Sharing out the kinetic energy in H₈⁷⁺ as a piece of the triangular lattice

Nuclei 1–8, each of charge 1, are fixed in the xy plane at (0,0), (0,2), (0,4), (1,1), (1,3), (2,0), (2,2) and (2,4), with x in units of 0.3 and y in units of 0.3√3. An electron in ℝ³, at distances r₁, …, r₈ from them, has H = −½Δ − 1/r₁ − … − 1/r₈ in atomic units. How well do fragments of fewer than 8 nuclei bound its ground energy E from below?

Bounds are rounded outwards (lower ones down, upper ones up). Gaps, and the percentages of them closed, come from the printed bounds.

The point group D₂h makes the sites within {1,3,6,8}, {2,7} and {4,5} equivalent. The distances are
site | to 1 | to 2 | to 3 | to 4 | to 5 | to 6 | to 7 | to 8
1 | 0 | 1.04 | 2.08 | 0.6 | 1.59 | 0.6 | 1.2 | 2.16
2 | 1.04 | 0 | 1.04 | 0.6 | 0.6 | 1.2 | 0.6 | 1.2
4 | 0.6 | 0.6 | 1.59 | 0 | 1.04 | 0.6 | 0.6 | 1.59

If H is an average of Hamiltonians with charges on fewer sites, E is at least the average of their ground energies, since H's ground state is a trial state for each of these fragments. If each fragment's weight is shared among its images under D₂h, it's enough to match the total charges 4 on {1,3,6,8}, 2 on {2,7} and 2 on {4,5}. Single atoms do best with charge 8 each and the weights 1/2, 1/4 and 1/4, which gives E ≥ −32. For more sites, a search with linear programs picks weights, and charges in steps of 0.5. Beyond pairs it skips some sets of sites, favouring the most spread out. Pairs are certified in spheroidal coordinates, larger fragments by Birman–Schwinger.

With nearest-neighbour pairs:
−½Δ − 4/r₁ − 4/r₄ (sites 0.6 apart) ≥ −16.22, weight 1/2
−½Δ − 4/r₁ − 4/r₆ (sites 0.6 apart) ≥ −16.22, weight 1/4
−½Δ − 4/r₂ − 4/r₇ (sites 0.6 apart) ≥ −16.22, weight 1/4
The charges add up: (1/2)(4) + (1/4)(8) = 4 on {1,3,6,8}; (1/4)(8) = 2 on {2,7}; (1/2)(4) = 2 on {4,5}. So E ≥ −(1/2)(16.22) − (1/4)(16.22) − (1/4)(16.22) ≥ −16.22.

With all pairs:
−½Δ − 4/r₁ − 4/r₅ (sites 1.59 apart) ≥ −10.67, weight 1/2
−½Δ − 4/r₁ − 4/r₇ (sites 1.2 apart) ≥ −11.79, weight 1/2
The charges add up: (1/2)(4) + (1/2)(4) = 4 on {1,3,6,8}; (1/2)(4) = 2 on {2,7}; (1/2)(4) = 2 on {4,5}. So E ≥ −(1/2)(10.67) − (1/2)(11.79) ≥ −11.23.

With triples:
−½Δ − 2.5/r₁ − 2.5/r₃ − 2.5/r₇ (sites 2.08, 1.2, 1.2 apart) ≥ −7.60, weight 10/59
−½Δ − 3/r₁ − 3/r₃ − 3/r₇ ≥ −9.82, weight 27/59
−½Δ − 1.5/r₁ − 2.5/r₄ − 3/r₅ (sites 0.6, 1.59, 1.04 apart) ≥ −8.70, weight 16/59
−½Δ − 2/r₂ − 2.5/r₄ − 2.5/r₅ (sites 0.6, 0.6, 1.04 apart) ≥ −10.23, weight 6/59
The charges add up: (10/59)(5) + (27/59)(6) + (16/59)(1.5) = 4 on {1,3,6,8}; (10/59)(2.5) + (27/59)(3) + (6/59)(2) = 2 on {2,7}; (16/59)(5.5) + (6/59)(5) = 2 on {4,5}. So E ≥ −(10/59)(7.60) − (27/59)(9.82) − (16/59)(8.70) − (6/59)(10.23) ≥ −9.19.

With quadruples:
−½Δ − 2.5/r₁ − 1.5/r₂ − 2.5/r₃ − 2/r₇ (sites 1.04, 2.08, 1.2, 1.04, 0.6, 1.2 apart) ≥ −9.14, weight 4/7
−½Δ − 1/r₁ − 2/r₄ − 2/r₅ − 1/r₈ (sites 0.6, 1.59, 2.16, 1.04, 1.59, 0.6 apart) ≥ −6.37, weight 1/7
−½Δ − 1.5/r₁ − 2.5/r₄ − 2.5/r₅ − 1.5/r₈ ≥ −9.27, weight 2/7
The charges add up: (4/7)(5) + (1/7)(2) + (2/7)(3) = 4 on {1,3,6,8}; (4/7)(3.5) = 2 on {2,7}; (1/7)(4) + (2/7)(5) = 2 on {4,5}. So E ≥ −(4/7)(9.14) − (1/7)(6.37) − (2/7)(9.27) ≥ −8.79.

All 8 nuclei together, with 14 Sturmian shells each, give −8.4257 ≤ E ≤ −8.4226 in 2.4 s. Gaps are measured from −8.4226.
fragments | site sets tried | lower | gap/(−E) | previous gap closed | added time
atoms | 3 | −32 | 280% | – | –
nearest-neighbour pairs | 4 | −16.22 | 93% | 67% | 0.1 s
all pairs | 10 | −11.23 | 33% | 64% | 0.5 s
triples | 11 | −9.19 | 9.1% | 73% | 26 s
quadruples | 10 | −8.79 | 4.4% | 52% | 15 s

By weight, the chosen pairs are 1.40 apart, against 1.12 over all 28 pairs. Searching again without one pair and its equivalents takes −11.23 to −11.60 for {1,7} and −11.50 for {1,5}. The pair bound lets each fragment choose its own state, with these uncertified moments:
state | ⟨−½Δ⟩ | ⟨1/r⟩ at 1,3,6,8 | ⟨1/r⟩ at 2,7 | ⟨1/r⟩ at 4,5
{1,5}, charges 4, 4 | 7.44 | 2.26 | – | 2.26
{1,7}, charges 4, 4 | 7.03 | 2.35 | 2.35 | –
all 8 | 2.5 | 1.00 | 1.82 | 1.66
On average they pay 7.24 of kinetic energy for 18.5 of attraction, where the real state pays 2.5 for 10.9.

The nuclei repel by at least 30.88, so the −16.22 from nearest-neighbour pairs, unlike the atoms' bound, puts this geometry above −0.5, the energy of hydrogen and 7 distant bare nuclei.